Ground-state bootstrap of a pair of quartic oscillators

On the whole of ℝ², with ħ = 1, H = ½(p_x² + p_y²) + V and
  V = (x² + y²) + (x⁴ + y⁴) + 0.5(x² − y²)² − 0.5x.
Bound the ground energy E₀ on both sides.

Bounds, including derived ones, are rounded outwards (lower ones down, upper ones up). Widths and growth factors come from the printed numbers, and keep two significant digits.

Expanded, V = 1.5x⁴ − x²y² + 1.5y⁴ + x² + y² − 0.5x. The ground state is invariant under y → −y. The partial derivatives of V are
  V_x = 6x³ − 2xy² + 2x − 0.5
  V_y = −2x²y + 6y³ + 2y
Stationarity, ⟨[H, O]⟩ = 0, gives
  O = xp_x: ⟨p_x²⟩ = 6⟨x⁴⟩ − 2⟨x²y²⟩ + 2⟨x²⟩ − 0.5⟨x⟩
  O = yp_y: ⟨p_y²⟩ = −2⟨x²y²⟩ + 6⟨y⁴⟩ + 2⟨y²⟩
  O = p_x: 6⟨x³⟩ − 2⟨xy²⟩ + 2⟨x⟩ − 0.5 = 0
So E₀ = ⟨ε⟩, with ε = 4.5x⁴ − 3x²y² + 4.5y⁴ + 2x² + 2y² − 0.75x.

Every state has ⟨O†O⟩ ≥ 0, and the ground state also has ⟨O†[H, O]⟩ ≥ 0, as O cannot lower its energy. For O = ∂_x + W, with a polynomial W, these are ⟨P⟩ ≥ 0 and ⟨N⟩ ≥ 0, where
  P = xV_x + W² − W_x, N = ½V_xx − 2WV_x + 0.5|∇W|², and likewise in the other variables.

From below:
  O = ∂_x − 0.2 + 1.8x + 0.3x² − 0.1y²: P₁ = 6.09x⁴ − 2.06x²y² + 0.01y⁴ + 1.08x³ − 0.36xy² + 5.12x² + 0.04y² − 1.82x − 1.76
  O = ∂_y + 1.8y: P₂ = −2x²y² + 6y⁴ + 5.24y² − 1.8
  ε − 0.5P₁ − 0.5P₂ = 1.455x⁴ − 0.97x²y² + 1.495y⁴ − 0.54x³ + 0.18xy² − 0.56x² − 0.64y² + 0.16x + 1.78
This equals 1.55 + vᵀGv, where the positive pivots of G's Gaussian elimination show that it is a sum of squares:
  v = (y², x², x, 1), G = [1.495, −0.485, 0.09, −0.32; −0.485, 1.455, −0.27, −0.33; 0.09, −0.27, 0.1, 0.08; −0.32, −0.33, 0.08, 0.23], pivots ≈ 1.5, 1.3, 0.050, 0.0094
Hence E₀ ≥ 1.55.

From above:
  O = ∂_x + 2.9x: N₃ = −34.8x⁴ + 11.6x²y² − 2.6x² − y² + 2.9x + 5.205
  O = ∂_y + 2.9y: N₄ = 11.6x²y² − 34.8y⁴ − x² − 2.6y² + 5.205
  −ε − 0.2N₃ − 0.2N₄ − 0.05V_x = 2.46x⁴ − 1.64x²y² + 2.46y⁴ − 0.3x³ + 0.1xy² − 1.28x² − 1.28y² + 0.07x − 2.057
This equals −2.6 + vᵀGv:
  v = (y², x², x, 1), G = [2.46, −0.82, 0.05, −0.64; −0.82, 2.46, −0.15, −0.65; 0.05, −0.15, 0.02, 0.035; −0.64, −0.65, 0.035, 0.543], pivots ≈ 2.5, 2.2, 0.011, 0.034
Hence E₀ ≤ 2.6.

Give weight 1 to x and y and weight 2 to each momentum. Both conditions, for all O up to a total weight, and stationarity, for products of two such O, form a semidefinite program in the moments. Its least and greatest ⟨H⟩ bound E₀, and its duals are checked exactly. The width between the bounds is relative to the zero-point energy, E₀ − min V ≈ 1.98.

constraints | free moments | lower | upper | width | seconds
⟨V⟩ with position moments only | 8 | −0.0581 | none | — | 0.01
weight 2, without ⟨O†[H, O]⟩ ≥ 0 | 7 | 1.59 | none | — | 0.01
weight 2 (8 operators) | 10 | 1.59 | 2.56 | 0.49 | 0.02
weight 3 (16 operators) | 20 | 1.9163 | 1.949 | 0.017 | 0.04
weight 4 (30 operators) | 30 | 1.918988 | 1.91940 | 2.1×10⁻⁴ | 0.1
weight 5 (50 operators) | 48 | 1.91900416 | 1.91900458 | 2.1×10⁻⁷ | 0.6

Trial states give E₀ ≤ 1.91982 (Hartree product) and E₀ ≤ 1.91900422 (44 oscillator states a variable). The bootstrap's upper bound passes the first at weight 4.

With constraints left out at weight 4, each bound's distance from the opposite end of the best interval, [1.91900416, 1.91900422], grows by the factor in brackets:

restriction | lower | upper
no O above weight 2 mixes variables | 1.9179 (×68) | 1.9236 (×12)
⟨O†O⟩ only without momenta | 1.60 (×20000) | 1.988 (×170)
⟨O†O⟩ only to weight 3 | 1.9167 (×140) | 1.9267 (×19)
no O of weight 4 acts on x | 1.9174 (×99) | 1.936 (×43)
no O of weight 4 acts on y | 1.9176 (×87) | 1.936 (×43)

The same constraints bound other means. The further columns are uncertified.

mean of | certified at weight 4 | a loose optimum at weight 2, without ⟨O†[H, O]⟩ ≥ 0 | Hartree product state
x | [0.09708, 0.09728] | 0.077 | 0.097
x² | [0.22782, 0.22811] | 0.28 | 0.23
y² | [0.22062, 0.22092] | 0.28 | 0.22
x²y² | [0.05190, 0.05209] | 0.081 | 0.050
x⁴ | [0.14284, 0.14302] | 0.088 | 0.14
p_x² | [1.16067, 1.16117] | 0.90 | 1.16

O = y + 0.01xy + 0.03x²y − 0.09y³ has zero mean, ⟨O[H, O]⟩ ≤ 0.4529 and ⟨O²⟩ ≥ 0.2007, so E₁ − E₀ ≤ 2.257 (diagonalization gives 2.252). The variance of y is at least 0.22, so the dipole sum rule makes its polarizability at least 4 × 0.22² ≥ 0.193. The harmonic approximation min V + ½Σω, with min V ≈ −0.058 and ω ≈ 1.38, 1.69, gives 1.477, which is provably too low.